Choosing moments to bound the energy of the heptatrienyl anion in the Hubbard model

The neutral parent is C₇H₉, with the SMILES [CH2]C=CC=CC=C. Its seven carbons, numbered in that order, have one π orbital each, and the six bonds are 1–2–…–7. The Hamiltonian is H = −t Σ hᵢⱼ + U Σ nᵢ↑nᵢ↓, where hᵢⱼ = Σσ (c†ᵢσ cⱼσ + h.c.) hops along a bond. Here t = 1 and U = 3, so energies are in units of t.

E₀ is the lowest energy of this finite lattice model with eight π electrons. Which of 11 families of constraints raise a lower bound on it most cheaply?

Bounds are rounded outwards (lower ones down, upper ones up). Unless stated otherwise, gaps and percentages come from the printed numbers.

The Hückel levels are ±1.848, ±1.414, ±0.765 and 0, so eight free electrons close a shell below a gap of 0.765, at a total of −8.05. With the interaction, the best determinant found, which breaks spin symmetry with |n↑ − n↓| up to 0.72, gives E₀ ≤ −1.4002, and a Lanczos vector of spin 0 over 1225 determinants gives E₀ ≤ −2.2464. Their difference, 0.8462, serves as the correlation energy.

A ground state makes the matrix ⟨A†B⟩ positive semidefinite for A, B in any list of operators, and has ⟨A†(Σnᵢ − 8)⟩ = 0, so the least ⟨H⟩ under these conditions is a lower bound. The first list has 1, cᵢσ, nᵢ, nᵢ↑nᵢ↓, cᵢ↑cᵢ↓, the spins Sᵢ and their adjoints. Averaging over spin rotations and the symmetry (1↔7, 2↔6, 3↔5) leaves 89 unknown moments, and the bound is −5.0547. No state has the optimal moments found. They make atom 2 empty, single and double with probabilities p₀ = 0.0000, p₁ = 0.9998 and p₂ = 0.0002, for which Cauchy–Schwarz limits √(⟨h₁₂⟩² + ⟨h₂₃⟩²) to √(8p₁)(√p₀ + √p₂) = 0.04, yet they have √(1.631² + 1.090²) = 1.96.

At atom 2 the equations of motion are
  [c₂↑, H] = −c₁↑ − c₃↑ + 3n₂↓c₂↑,
  [n₂↓c₂↑, H] = 3n₂↓c₂↑ − (n₂↓c₁↑ − S⁻₂c₁↓ + c†₁↓c₂↑c₂↓) − (n₂↓c₃↑ − S⁻₂c₃↓ + c†₃↓c₂↑c₂↓).
They suggest some of these 11 candidates, each taken together with adjoints, spin-rotated images and i ↔ j:
- Hubbard operators: nᵢ↓cᵢ↑ on the 7 atoms
- spin-flip hops: c†ᵢ↑cⱼ↓ on the 6 bonds
- triplet pairs: cᵢ↑cⱼ↑ on the 6 bonds
- spin-dressed electrons: Sᶻᵢcⱼ↑ + S⁻ᵢcⱼ↓ on the 6 bonds
- charge-dressed electrons: nᵢcⱼ↑ on the 6 bonds
- pair-dressed holes: c†ⱼ↓cᵢ↑cᵢ↓ on the 6 bonds
- electron triples: cᵢ↑cᵢ↓cⱼ↑ on the 6 bonds
- assisted hops: Σσ (nᵢ,−σ − ½)c†ᵢσ cⱼσ on the 6 bonds
- distant spin dressings: Sᶻᵢcₖ↑ + S⁻ᵢcₖ↓ on the 5 pairs i, k two bonds apart
- distant charge dressings: nᵢcₖ↑ on the 5 pairs i, k two bonds apart
- two-site density matrices: ρ ⪰ 0 on the 6 bonds

Each round tries every candidate left. The table gives the share of the remaining gap that it closes, and in brackets the moments that it adds. Of those that close at least 2% and a third of the round's largest share, the best per added moment is kept. A row ends when its family is kept. We stop after six rounds. Figures for sets whose bounds aren't printed use unrounded values.

candidate | round 1 | round 2 | round 3 | round 4 | round 5 | round 6
Hubbard operators | 81% (33) | 72% (24)
spin-flip hops | 6% (39) | 30% (33) | 9% (33) | 1% (28) | 0.3% (24) | 0.1% (21)
triplet pairs | 0% (9) | <0.1% (9) | 0% (9) | 0% (9) | 0% (9) | 0% (6)
spin-dressed electrons | 0% (70) | 48% (61) | 53% (91)
charge-dressed electrons | 42% (70) | 18% (61) | 15% (91) | 16% (133) | 31% (160)
pair-dressed holes | 56% (65) | 30% (59) | 14% (89) | 23% (131) | 28% (159) | 48% (201)
electron triples | 0% (47) | 1% (41) | 0% (41) | 0% (38) | 0% (38) | <0.1% (35)
assisted hops | 46% (143) | 24% (134) | 1% (131) | 0.1% (131) | 1% (131) | 1% (113)
distant spin dressings | 0% (54) | 9% (54) | 32% (71) | 33% (107)
distant charge dressings | 0% (54) | 0% (54) | 8% (71) | 5% (117) | 6% (137) | 40% (134)
two-site density matrices | 48% (9)

round | added | moments | largest block | seconds for the kept set | E₀ ≥ | gap/correlation energy
1 | two-site density matrices | 98 | 8 | 0.08 | −3.7145 | 173%
2 | Hubbard operators | 122 | 8 | 0.1 | −2.6636 | 49%
3 | spin-dressed electrons | 213 | 14 | 0.1 | −2.4426 | 23%
4 | distant spin dressings | 320 | 19 | 0.2 | −2.3787 | 16%
5 | charge-dressed electrons | 480 | 25 | 0.6 | −2.3376 | 11%
6 | distant charge dressings | 614 | 30 | 1.3 | −2.3010 | 6.5%

The spin-dressed electrons work together with the two-site density matrices: they raise the bound by under 0.001 in round 1, but by 0.708 in round 2. Once the two-site density matrices are in, the gain from charge-dressed electrons falls from 1.180 to 0.259. Leaving one family out of the final set multiplies its gap by 1.00 (two-site density matrices), 6.0 (Hubbard operators), 3.8 (spin-dressed electrons), 2.3 (distant spin dressings), 2.3 (charge-dressed electrons) and 1.67 (distant charge dressings).

Here are some uncertified moments of the optima found, beside the symmetry-averaged trial state's. Some spin correlations are left out.

moment | round 1 | round 2 | round 6 | trial state
⟨n₁⟩ | 1.221 | 1.103 | 1.131 | 1.131
⟨n₂⟩ | 1.099 | 1.125 | 1.100 | 1.093
⟨n₃⟩ | 1.124 | 1.189 | 1.203 | 1.214
⟨n₄⟩ | 1.113 | 1.166 | 1.131 | 1.125
⟨n₁↑n₁↓⟩ | 0.259 | 0.153 | 0.193 | 0.196
⟨n₂↑n₂↓⟩ | 0.180 | 0.225 | 0.206 | 0.204
⟨n₃↑n₃↓⟩ | 0.169 | 0.258 | 0.278 | 0.291
⟨n₄↑n₄↓⟩ | 0.160 | 0.231 | 0.232 | 0.234
⟨h₁₂⟩ | 1.335 | 1.333 | 1.352 | 1.393
⟨h₂₃⟩ | 1.355 | 1.125 | 1.007 | 0.974
⟨h₃₄⟩ | 1.232 | 1.128 | 1.171 | 1.183
⟨S₁·S₂⟩ | – | – | −0.383 | −0.402
⟨S₂·S₃⟩ | – | – | −0.175 | −0.156
⟨S₃·S₄⟩ | – | – | −0.233 | −0.233

The mean occupations per one-electron orbital, each rounded on its own, are:

level | round 1 | round 2 | round 6 | trial state
−1.848 | 1.986 | 1.947 | 1.917 | 1.919
−1.414 | 1.999 | 1.980 | 1.899 | 1.897
−0.765 | 1.951 | 1.860 | 1.877 | 1.865
0.000 | 1.933 | 1.539 | 1.792 | 1.853
0.765 | 0.062 | 0.508 | 0.265 | 0.225
1.414 | 0.068 | 0.106 | 0.146 | 0.139
1.848 | 0.001 | 0.060 | 0.106 | 0.102

With the multipliers checked in interval arithmetic, the families kept give −2.3010 ≤ E₀ ≤ −2.2464. For other values of U, here is the bracket with the first list and Hubbard operators, and the share of it that one more family closes.

U | 1 | 2 | 4 | 8 | 16
E₀ ≤ | −5.879 | −3.956 | −0.705 | 4.482 | 13.272
E₀ ≥ | −5.980 | −4.271 | −1.410 | 3.397 | 11.968
spin-flip hops | 0% | 0% | 0% | 0% | 0%
triplet pairs | 0% | 0% | 0% | 0% | 0%
spin-dressed electrons | 60% | 61% | 60% | 61% | 62%
charge-dressed electrons | 33% | 30% | 29% | 38% | 51%
pair-dressed holes | 18% | 13% | 9% | 6% | 3%
electron triples | 0% | 0% | 0% | 0% | 0.4%
assisted hops | 0.1% | 6% | 18% | 42% | 69%
distant spin dressings | 51% | 46% | 36% | 31% | 27%
distant charge dressings | 23% | 16% | 10% | 9% | 9%
two-site density matrices | 6% | 13% | 28% | 51% | 72%